Temple and Schur bounds for V₂Cr₂ as an open chain of 4

Sites 1, 4 are V⁴⁺ (s = 1/2); sites 2, 3 are Cr³⁺ (s = 3/2). H = Σ J Sᵢ·Sⱼ over 3 bonds (model values, cm⁻¹):
J = 35 on 1–2
J = 30 on 3–4
J = 16 on 2–3
Bound E(S), the lowest energy of total spin S, and find the ground state's spin.

Bounds are rounded outwards (lower ones down, upper ones up), and the squared elements w and the terms of Schur's sum are rounded up. Errors and differences come from the printed numbers.

With S(…) summing spins, H is H₀ = 35 S₁·S₂ + 16 S(1,2,4)·S₃ plus V = −16 S₁·S₃ + 14 S₃·S₄. If S(1,2) and S(1,2,4) have spins a and b, H₀ has Kambe's levels ε = 17.5 a(a+1) − 8 b(b+1) + 8 S(S+1) − 108.75. Piece by piece,
  −16 S₁·S₃ ≥ −16×(1/2)×(3/2) = −12
  14 S₃·S₄ ≥ −14×(1/2)×(3/2 + 1) = −17.5
So V ≥ −12 − 17.5 = −29.5.

By Weyl, a sector's nth level is at least its nth ε − 29.5; ρ is this bound for n = 2. Its first Kambe state has ⟨H⟩ = η ≥ E, where each bond of V adds J × projection factors × the dot product of the groups it joins. V's squared elements w to other states follow from 6j symbols, and only nonzero ones are listed. Temple gives E ≥ η − Σw/(ρ − η) if η < ρ. The Schur complement gives E ≥ L if L < ρ and Σ w/(ε − 29.5 − L) ≤ η − L.

S = 1, 4 multiplets: (a, b) = (1, 3/2) at ε = −87.75, (1, 1/2) at −63.75, (2, 5/2) at −57.75, (2, 3/2) at −17.75.
  η = −87.75 − 16×(−1/6)×(−11/4) + 14×(1/3)×(−11/4) = −1295/12, between −107.917 and −107.916, and ρ = −93.25.
  To (1, 1/2) at −63.75: w = (−16 + 4×14)²×5/144 < 55.56
  To (2, 5/2) at −57.75: w = 16²×27/80 = 86.4
  To (2, 3/2) at −17.75: w = 16²×121/960 < 32.27
  Temple: E ≥ −107.917 − 174.23/14.666 ≥ −119.80, worse than Weyl's −117.25.
  Schur: L = −114.25 works, as 55.56/21 + 86.4/27 + 32.27/67 ≤ 2.646 + 3.2 + 0.482 = 6.328 ≤ 6.333.

S = 0, 2 multiplets: (a, b) = (1, 3/2) at ε = −103.75, (2, 3/2) at −33.75.
  η = −103.75 − 16×(−1/6)×(−15/4) + 14×(1/3)×(−15/4) = −131.25, and ρ = −63.25.
  To (2, 3/2) at −33.75: w = 16²×15/64 = 60
  Temple: E ≥ −131.25 − 60/68 ≥ −132.14.
  Schur: L = −132.13 works, as 60/68.88 ≤ 0.872 ≤ 0.88.

Diagonalization certifies −111.443 ≤ E(1) ≤ −111.442. Errors from that upper end, relative to η − E ≈ −107.916 + 111.442 = 3.526, with Schur and Ritz keeping the lowest Kambe states exactly:
  Weyl: ≥ −117.25 (165%)
  Temple: ≥ −119.80 (237%)
  1 state: ≥ −114.25 (80%), ≤ −107.916 (100%)
  2 states: ≥ −113.26 (52%), ≤ −109.16 (65%)
  3 states: ≥ −112.06 (18%), ≤ −110.69 (21%)
Second-order perturbation theory, −107.916 − 55.56/24 − 86.4/30 − 32.27/70 ≈ −113.57, is too low by 60% of η − E.

For other spins Weyl gives E(2) ≥ −85.25 from (1, 3/2), E(3) ≥ −37.25 from (1, 3/2), E(4) ≥ 56.75 from (2, 5/2). So S = 0 is lowest, by between −111.443 + 131.25 = 19.807 and −111.442 + 132.13 = 20.688 cm⁻¹.